Order of two Bloch levels at Γ in a face-centred cubic lattice with space group F432

A particle in the infinite continuum has H = −∇² + V, with

V = 1.5 C₁ + 0.3 C₂
C₁ = cos x cos y cos z
C₂ = sin 5x sin 3y sin z − sin 5x sin y sin 3z + cyclic

Lengths are in units of a/2π and energies of (2πħ/a)²/2m, for a cube of side a. Reciprocal vectors G = (h, j, l) have integer entries that are all even or all odd, and |G|² = h² + j² + l².

At Bloch vector k = (0, 0, 0), sector A is even under (x, y, z) → (y, −z, −x), and odd under (−x, −z, −y). Sector B is odd under (−x, −z, −y) and (−x, −y, z). Bound their lowest levels, E_A and E_B, and Δ = E_B − E_A. “+ cyclic” adds the two images, under x → y → z → x, of all the terms before it in its sum.

Bounds are rounded outwards (lower ones down, upper ones up), and each term in a sum's upper bound is rounded up. Percentages, and bounds on Δ for this V, come from the printed numbers.

Term by term V ≥ −(1.5×1 + 0.3×6) = −3.3, and subdividing the cell proves V ≥ v = −1.51.

Sector A has symmetrized waves of kinetic energy 3, 11, 12, …, of which six are needed.

function | kinetic energy t | mean square
f₁ = sin x sin y sin z | 3 | 1/8
f₂ = sin 2x sin 2y sin 2z | 12 | 1/8
f₃ = cos 4x cos 2y − cos 4x cos 2z + cyclic | 20 | 3/2
f₄ = cos 6x cos 2y − cos 6x cos 2z + cyclic | 40 | 3/2
f₅ = cos 6x cos 4y − cos 6x cos 4z + cyclic | 52 | 3/2
f₆ = cos 6x cos 4y cos 2z − cos 6x cos 2y cos 4z + cyclic | 56 | 3/4

C₁f₁ = (1/8) f₂
C₂f₁ = (1/8) f₃ − (1/8) f₄ + (1/8) f₅ − (1/8) f₆
Vf₁ = 0.1875 f₂ + 0.0375 f₃ − 0.0375 f₄ + 0.0375 f₅ − 0.0375 f₆

So f₁ has energy θ = 3, and squared couplings (after normalization) w₂ = 0.1875² = 9/256, w₃ = 0.0375²×12 = 0.016875, w₄ = 0.0375²×12 = 0.016875, w₅ = 0.0375²×12 = 0.016875 and w₆ = 0.0375²×6 = 0.0084375. W = V − v is nonnegative with mean 1.51 in f₁, so Cauchy–Schwarz gives W ≥ |Wf₁⟩⟨Wf₁|/⟨f₁, Wf₁⟩ (Aronszajn). This rank-one term lifts the lowest level of −∇² + v from 1.49 to at least E, for any E between that and the next level, 9.49, at which Σ w/(t + v − E) ≤ 1.51²/(E − 1.49) − 1.51. At E = 2.9932 the left side is (9/256)/7.4968 + 0.016875/15.4968 + 0.016875/35.4968 + 0.016875/47.4968 + 0.0084375/51.4968 ≤ 0.00469 + 0.00109 + 0.00048 + 0.00036 + 0.00017 = 0.00679 and the right is at least 0.00683, so E_A ≥ 2.9932. V averages 0 in f₂, so f₁ + u f₂ has energy (3 + 0.375 u + 12 u²)/(1 + u²), and u = −0.021 gives E_A ≤ 2.9961.

Sector B starts at t = 3, 4, 8, …, of which 13 are needed.

function | t | mean square
g₁ = sin x cos y cos z | 3 | 1/8
g₂ = sin 2x | 4 | 1/2
g₃ = sin 2x cos 2y + sin 2x cos 2z | 8 | 1/2
g₄ = sin 2x cos 2y cos 2z | 12 | 1/8
g₅ = sin 4y sin 2z − sin 2y sin 4z | 20 | 1/2
g₆ = cos 2x sin 4y sin 2z − cos 2x sin 2y sin 4z | 24 | 1/4
g₇ = cos 4x sin 4y sin 2z − cos 4x sin 2y sin 4z | 36 | 1/4
g₈ = sin 6y sin 2z − sin 2y sin 6z | 40 | 1/2
g₉ = cos 2x sin 6y sin 2z − cos 2x sin 2y sin 6z | 44 | 1/4
g₁₀ = sin 6y sin 4z − sin 4y sin 6z | 52 | 1/2
g₁₁ = cos 6x sin 4y sin 2z − cos 6x sin 2y sin 4z | 56 | 1/4
g₁₂ = cos 4x sin 6y sin 2z − cos 4x sin 2y sin 6z | 56 | 1/4
g₁₃ = cos 2x sin 6y sin 4z − cos 2x sin 4y sin 6z | 56 | 1/4

C₁g₁ = (1/8) g₂ + (1/8) g₃ + (1/8) g₄
C₂g₁ = (1/8) g₅ − (1/4) g₆ + (1/4) g₇ + (1/8) g₈ − (1/4) g₉ + (1/8) g₁₀ − (1/8) g₁₁ + (1/8) g₁₂ − (1/8) g₁₃
Vg₁ = 0.1875 g₂ + 0.1875 g₃ + 0.1875 g₄ + 0.0375 g₅ − 0.075 g₆ + 0.075 g₇ + 0.0375 g₈ − 0.075 g₉ + 0.0375 g₁₀ − 0.0375 g₁₁ + 0.0375 g₁₂ − 0.0375 g₁₃

Here θ = 3, and w₂ = 0.1875²×4 = 0.140625, w₃ = 0.1875²×4 = 0.140625, w₄ = 0.1875² = 9/256, w₅ = 0.0375²×4 = 0.005625, w₆ = 0.075²×2 = 0.01125, w₇ = 0.075²×2 = 0.01125, w₈ = 0.0375²×4 = 0.005625, w₉ = 0.075²×2 = 0.01125, w₁₀ = 0.0375²×4 = 0.005625, w₁₁ = 0.0375²×2 = 0.0028125, w₁₂ = 0.0375²×2 = 0.0028125 and w₁₃ = 0.0375²×2 = 0.0028125. Now W has mean 1.51, and E = 2.35 lies between 1.49 and 2.49. The sum is 0.140625/0.14 + 0.140625/4.14 + (9/256)/8.14 + 0.005625/16.14 + 0.01125/20.14 + 0.01125/32.14 + 0.005625/36.14 + 0.01125/40.14 + 0.005625/48.14 + 0.0084375/52.14 ≤ 1.005 + 0.034 + 0.005 + 0.001 + 0.001 + 0.001 + 0.001 + 0.001 + 0.001 + 0.001 = 1.051, against 1.51²/0.86 − 1.51 ≥ 1.141, so E_B ≥ 2.35. V averages 0 in g₂, so g₁ + u g₂ has energy (3 + 1.5 u + 16 u²)/(1 + 4 u²), and u = −0.17 gives E_B ≤ 2.88.

So far −0.6461 ≤ Δ ≤ −0.1132, which already puts B lower. Now let P project on a sector's n functions of least kinetic energy, listed above or not. Ritz's upper bound ignores the rest. Schur's lower bound keeps the couplings to them, but lowers V to −1.51 among them. Aronszajn's lowers W = V + 1.51 ≥ 0 to WP(PWP)⁻¹PW, and also bounds the second level, which Temple's inequality needs.

sector | n | Ritz (upper) | Schur | Aronszajn | Temple | (upper − best lower)/splitting | time
A | 1 | 3.0000 | 2.9932 | 2.9932 | 2.9854 | 4.5% | 5 ms
A | 3 | 2.9961 | 2.9939 | 2.9940 | 2.9885 | 1.4% | 6 ms
A | 8 | 2.99510 | 2.99409 | 2.99409 | 2.98975 | 0.67% | 6 ms
A | 18 | 2.99430 | 2.99412 | 2.99412 | 2.99322 | 0.12% | 8 ms
A | 40 | 2.99413254 | 2.99413250 | 2.99413250 | 2.99413218 | 2.6×10⁻⁵% | 12 ms
B | 1 | 3.00 | 2.28 | 2.35 | 0.84 | 428% | 6 ms
B | 3 | 2.8504 | 2.8411 | 2.8412 | 2.7614 | 6.1% | 6 ms
B | 7 | 2.8443 | 2.8422 | 2.8422 | 2.7989 | 1.4% | 7 ms
B | 17 | 2.8434 | 2.8423 | 2.8423 | 2.8106 | 0.72% | 12 ms
B | 38 | 2.84289 | 2.84235 | 2.84235 | 2.82383 | 0.36% | 21 ms
B | 87 | 2.84237034 | 2.84237020 | 2.84237020 | 2.84236151 | 9.2×10⁻⁵% | 55 ms

Hence −0.15176234 ≤ Δ ≤ −0.15176216, and B is lower. Among all the levels at this k (uncertified), E_A is band 9 and E_B is shared by bands 3 to 5.

First-order perturbation theory gives Δ = 0, missing the splitting. Second order gives 3 − (9/256)/9 − 0.016875/17 − 0.016875/37 − 0.016875/49 − 0.0084375/53 ≈ 2.99414144 for A, which is provably too high, by about 0.0059% of |Δ|. For B it gives 3 − 0.140625/1 − 0.140625/5 − (9/256)/9 − 0.005625/17 − 0.01125/21 − 0.01125/33 − 0.005625/37 − 0.01125/41 − 0.005625/49 − 0.0084375/53 ≈ 2.82543583, which is provably too low, by about 11% of |Δ|.

By Hellmann–Feynman, ⟨C⟩ is a level's slope in that term's amplitude. Every term has mean 0 in f₁ and g₁. The means in the converged states are uncertified, and the last column is proved.

term | mean in state A | in state B | Δ without the term
C₁ | −0.01 | −0.19 | [0.000044, 0.000045]
C₂ | −0.01 | −0.01 | [−0.152, −0.151]

Removing C₁ reverses the order.